Order of two Bloch levels at M in a tetragonal lattice with space group P4₁22

A particle in the infinite continuum has H = −∇² + V, with

V = −0.2 C₁ + 0.4 C₂
C₁ = cos x cos 2z − cos y cos 2z
C₂ = cos x sin y cos z − sin x cos y sin z

The coordinates are the phases bᵢ·r of the cell's reciprocal basis, so ∇² = ∂x² + ∂y² + 0.25∂z², with energies in units of ħ²b₁²/2m. Reciprocal vectors G = (h, j, l) have integer entries, and |G|² = h² + j² + 0.25l².

At Bloch vector k = (1/2, 1/2, 0), sector A is even under (x, y, z) → (−y, −x, −z + π/2), and odd under (−x, y, −z). Sector B is odd under (−x, −y, z + π) and (−x, y, −z). Bound their lowest levels, E_A and E_B, and Δ = E_B − E_A.

Bounds are rounded outwards (lower ones down, upper ones up). Percentages, and bounds on Δ for this V, come from the printed numbers.

Term by term V ≥ −(0.2×2 + 0.4×2) = −1.2, and subdividing the cell proves V ≥ v = −0.648.

Sector A has symmetrized waves of kinetic energy 0.5, 0.75, 1.5, …, of which twelve are needed.

function | kinetic energy t | mean square
f₁ = sin(x/2) sin(y/2) | 0.5 | 1/4
f₂ = cos(x/2) sin(y/2) sin z − sin(x/2) cos(y/2) cos z | 0.75 | 1/4
f₃ = cos(x/2) cos(y/2) sin 2z | 1.5 | 1/8
f₄ = cos(3x/2) sin(y/2) sin z − sin(x/2) cos(3y/2) cos z | 2.75 | 1/4
f₅ = sin(3x/2) cos(y/2) cos z − cos(x/2) sin(3y/2) sin z | 2.75 | 1/4
f₆ = cos(x/2) sin(y/2) sin 3z + sin(x/2) cos(y/2) cos 3z | 2.75 | 1/4
f₇ = sin(3x/2) sin(y/2) cos 2z − sin(x/2) sin(3y/2) cos 2z | 3.5 | 1/4
f₈ = sin(3x/2) sin(3y/2) | 4.5 | 1/4
f₉ = cos(3x/2) sin(3y/2) sin z − sin(3x/2) cos(3y/2) cos z | 4.75 | 1/4
f₁₀ = cos(3x/2) sin(y/2) sin 3z + sin(x/2) cos(3y/2) cos 3z | 4.75 | 1/4
f₁₁ = sin(3x/2) cos(y/2) cos 3z + cos(x/2) sin(3y/2) sin 3z | 4.75 | 1/4
f₁₂ = cos(3x/2) cos(3y/2) sin 2z | 5.5 | 1/8

C₁f₁ = (1/2) f₇
C₂f₁ = (1/4) f₂ − (1/4) f₄ + (1/4) f₅ + (1/4) f₉
Vf₁ = 0.1 f₂ − 0.1 f₄ + 0.1 f₅ − 0.1 f₇ + 0.1 f₉
C₁f₂ = −(1/2) f₂ − (1/4) f₄ − (1/4) f₅ + (1/2) f₆ + (1/4) f₁₀ − (1/4) f₁₁
C₂f₂ = (1/4) f₁ + (1/4) f₃ − (1/4) f₇ − (1/4) f₈ − (1/4) f₁₂
Vf₂ = 0.1 f₁ + 0.1 f₂ + 0.1 f₃ + 0.05 f₄ + 0.05 f₅ − 0.1 f₆ − 0.1 f₇ − 0.1 f₈ − 0.05 f₁₀ + 0.05 f₁₁ − 0.1 f₁₂

So f₁ has energy θ = 0.5, and squared couplings (after normalization) w₂ = 0.1² = 0.01, w₄ = 0.1² = 0.01, w₅ = 0.1² = 0.01, w₇ = 0.1² = 0.01 and w₉ = 0.1² = 0.01. Orthogonal to f₁ and f₂, H ≥ t + v ≥ 1.5 − 0.648 = 0.852. So E = 0.455 is a lower bound if the Schur complement of H − E on f₁ and f₂ is nonnegative. Each other function lowers that by at most the product of its couplings over t + v − E, which leaves 1/4 × [[a, b], [b, c]], with
a = 0.045 − 0.02/1.647 − 0.01/2.397 − 0.01/3.647 ≥ 0.0259
c = 0.395 − 0.005/0.397 − 0.015/1.647 − 0.01/2.397 − 0.01/3.397 − 0.005/3.647 − 0.005/4.397 ≥ 0.3636
|b| = |0.1 − 0.01/2.397| ≤ 0.0959
As a > 0 and ac ≥ b², E_A ≥ 0.455. From above, f₁ + u f₂ has energy (0.5 + 0.2 u + 0.85 u²)/(1 + u²), and u = −0.27 gives E_A ≤ 0.474.

Sector B starts at t = 0.5, 0.75, 0.75, …, of which 22 are needed.

function | t | mean square
g₁ = sin(x/2) cos(y/2) | 0.5 | 1/4
g₂ = sin(x/2) sin(y/2) cos z | 0.75 | 1/8
g₃ = cos(x/2) cos(y/2) sin z | 0.75 | 1/8
g₄ = cos(x/2) sin(y/2) sin 2z | 1.5 | 1/8
g₅ = sin(x/2) cos(y/2) cos 2z | 1.5 | 1/8
g₆ = sin(3x/2) cos(y/2) | 2.5 | 1/4
g₇ = sin(x/2) cos(3y/2) | 2.5 | 1/4
g₈ = sin(3x/2) sin(y/2) cos z | 2.75 | 1/8
g₉ = cos(3x/2) cos(y/2) sin z | 2.75 | 1/8
g₁₀ = sin(x/2) sin(3y/2) cos z | 2.75 | 1/8
g₁₁ = cos(x/2) cos(3y/2) sin z | 2.75 | 1/8
g₁₂ = cos(3x/2) sin(y/2) sin 2z | 3.5 | 1/8
g₁₃ = sin(3x/2) cos(y/2) cos 2z | 3.5 | 1/8
g₁₄ = cos(x/2) sin(3y/2) sin 2z | 3.5 | 1/8
g₁₅ = sin(x/2) cos(3y/2) cos 2z | 3.5 | 1/8
g₁₆ = sin(3x/2) cos(3y/2) | 4.5 | 1/4
g₁₇ = sin(3x/2) sin(3y/2) cos z | 4.75 | 1/8
g₁₈ = cos(3x/2) cos(3y/2) sin z | 4.75 | 1/8
g₁₉ = sin(3x/2) sin(y/2) cos 3z | 4.75 | 1/8
g₂₀ = sin(x/2) sin(3y/2) cos 3z | 4.75 | 1/8
g₂₁ = cos(3x/2) sin(3y/2) sin 2z | 5.5 | 1/8
g₂₂ = sin(3x/2) cos(3y/2) cos 2z | 5.5 | 1/8

C₁g₁ = −g₅ + (1/2) g₁₃ − (1/2) g₁₅
C₂g₁ = −(1/4) g₂ − (1/4) g₃ + (1/4) g₈ + (1/4) g₉ − (1/4) g₁₀ − (1/4) g₁₁ + (1/4) g₁₇ + (1/4) g₁₈
Vg₁ = −0.1 g₂ − 0.1 g₃ + 0.2 g₅ + 0.1 g₈ + 0.1 g₉ − 0.1 g₁₀ − 0.1 g₁₁ − 0.1 g₁₃ + 0.1 g₁₅ + 0.1 g₁₇ + 0.1 g₁₈
C₁g₂ = (1/4) g₈ − (1/4) g₁₀ + (1/4) g₁₉ − (1/4) g₂₀
C₂g₂ = −(1/8) g₁ + (1/8) g₄ − (1/8) g₅ + (1/8) g₆ + (1/8) g₇ − (1/8) g₁₂ + (1/8) g₁₃ − (1/8) g₁₄ + (1/8) g₁₅ − (1/8) g₁₆ + (1/8) g₂₁ − (1/8) g₂₂
Vg₂ = −0.05 g₁ + 0.05 g₄ − 0.05 g₅ + 0.05 g₆ + 0.05 g₇ − 0.05 g₈ + 0.05 g₁₀ − 0.05 g₁₂ + 0.05 g₁₃ − 0.05 g₁₄ + 0.05 g₁₅ − 0.05 g₁₆ − 0.05 g₁₉ + 0.05 g₂₀ + 0.05 g₂₁ − 0.05 g₂₂

Here θ = 0.5, and w₂ = 0.1²/2 = 0.005, w₃ = 0.1²/2 = 0.005, w₅ = 0.2²/2 = 0.02, w₈ = 0.1²/2 = 0.005, w₉ = 0.1²/2 = 0.005, w₁₀ = 0.1²/2 = 0.005, w₁₁ = 0.1²/2 = 0.005, w₁₃ = 0.1²/2 = 0.005, w₁₅ = 0.1²/2 = 0.005, w₁₇ = 0.1²/2 = 0.005 and w₁₈ = 0.1²/2 = 0.005. Keeping g₁ and g₂, with E = 0.088 below 0.75 − 0.648:
a = 0.412 − 0.005/0.014 − 0.02/0.764 − 0.02/2.014 − 0.01/2.764 − 0.01/4.014 ≥ 0.0126
c = 0.331 − 0.0025/0.764 − 0.005/1.764 − 0.0025/2.014 − 0.005/2.764 − 0.0025/3.764 − 0.0025/4.014 − 0.0025/4.764 ≥ 0.32
|b| = |−0.05 + 0.005/0.764 + 0.005/2.014| ≤ 0.041
As a > 0 and ac ≥ b², E_B ≥ 0.088. From above, g₁ + u g₂ has energy (0.5 − 0.1 u + 0.375 u²)/(1 + 0.5 u²), and u = 0.37 gives E_B ≤ 0.482.

So far −0.386 ≤ Δ ≤ 0.027, which leaves the order open. Now let P project on a sector's n functions of least kinetic energy, listed above or not. Ritz's upper bound ignores the rest. Schur's lower bound keeps the couplings to them, but lowers V to −0.648 among them. Aronszajn's lowers W = V + 0.648 ≥ 0 to WP(PWP)⁻¹PW, and also bounds the second level, which Temple's inequality needs.

sector | n | Ritz (upper) | Schur | Aronszajn | Temple | (upper − best lower)/splitting | time
A | 1 | 0.50 | 0.07 | 0.09 | −8.99 | 1446% | 3 ms
A | 3 | 0.474 | 0.456 | 0.456 | 0.378 | 63% | 2 ms
A | 7 | 0.4649 | 0.4599 | 0.4600 | 0.4246 | 17% | 3 ms
A | 18 | 0.460814 | 0.460791 | 0.460791 | 0.460404 | 0.081% | 3 ms
A | 40 | 0.46079386 | 0.46079307 | 0.46079307 | 0.46077046 | 0.0028% | 5 ms
A | 91 | 0.46079312 | 0.46079311 | 0.46079311 | 0.46079309 | 3.5×10⁻⁵% | 12 ms
B | 1 | 0.50 | 0.07 | 0.09 | no bound | 1446% | 2 ms
B | 3 | 0.465 | 0.403 | 0.409 | 0.219 | 198% | 3 ms
B | 7 | 0.448 | 0.428 | 0.428 | 0.297 | 71% | 3 ms
B | 17 | 0.4354 | 0.4319 | 0.4320 | 0.3916 | 12% | 4 ms
B | 42 | 0.432466 | 0.432441 | 0.432441 | 0.431829 | 0.088% | 8 ms
B | 101 | 0.43244326 | 0.43244300 | 0.43244300 | 0.43243252 | 0.00092% | 21 ms

Hence −0.02835012 ≤ Δ ≤ −0.02834985, and B is lower. Among all the levels at this k (uncertified), E_A is band 4.

First-order perturbation theory gives Δ = 0, missing the splitting. Second order gives 0.5 − 0.01/0.25 − 0.02/2.25 − 0.01/3 − 0.01/4.25 ≈ 0.4454 for A, which is provably too low, by about 54% of |Δ|. For B it gives 0.5 − 0.01/0.25 − 0.02/1 − 0.02/2.25 − 0.01/3 − 0.01/4.25 ≈ 0.4254, which is provably too low, by about 25% of |Δ|.

By Hellmann–Feynman, ⟨C⟩ is a level's slope in that term's amplitude. Every term has mean 0 in f₁ and g₁. The means in the converged states are uncertified, and the last column is proved.

term | mean in state A | in state B | Δ without the term
C₁ | −0.01 | 0.21 | [−0.000001, 0.000001]
C₂ | −0.17 | −0.20 | [−0.0198, −0.0197]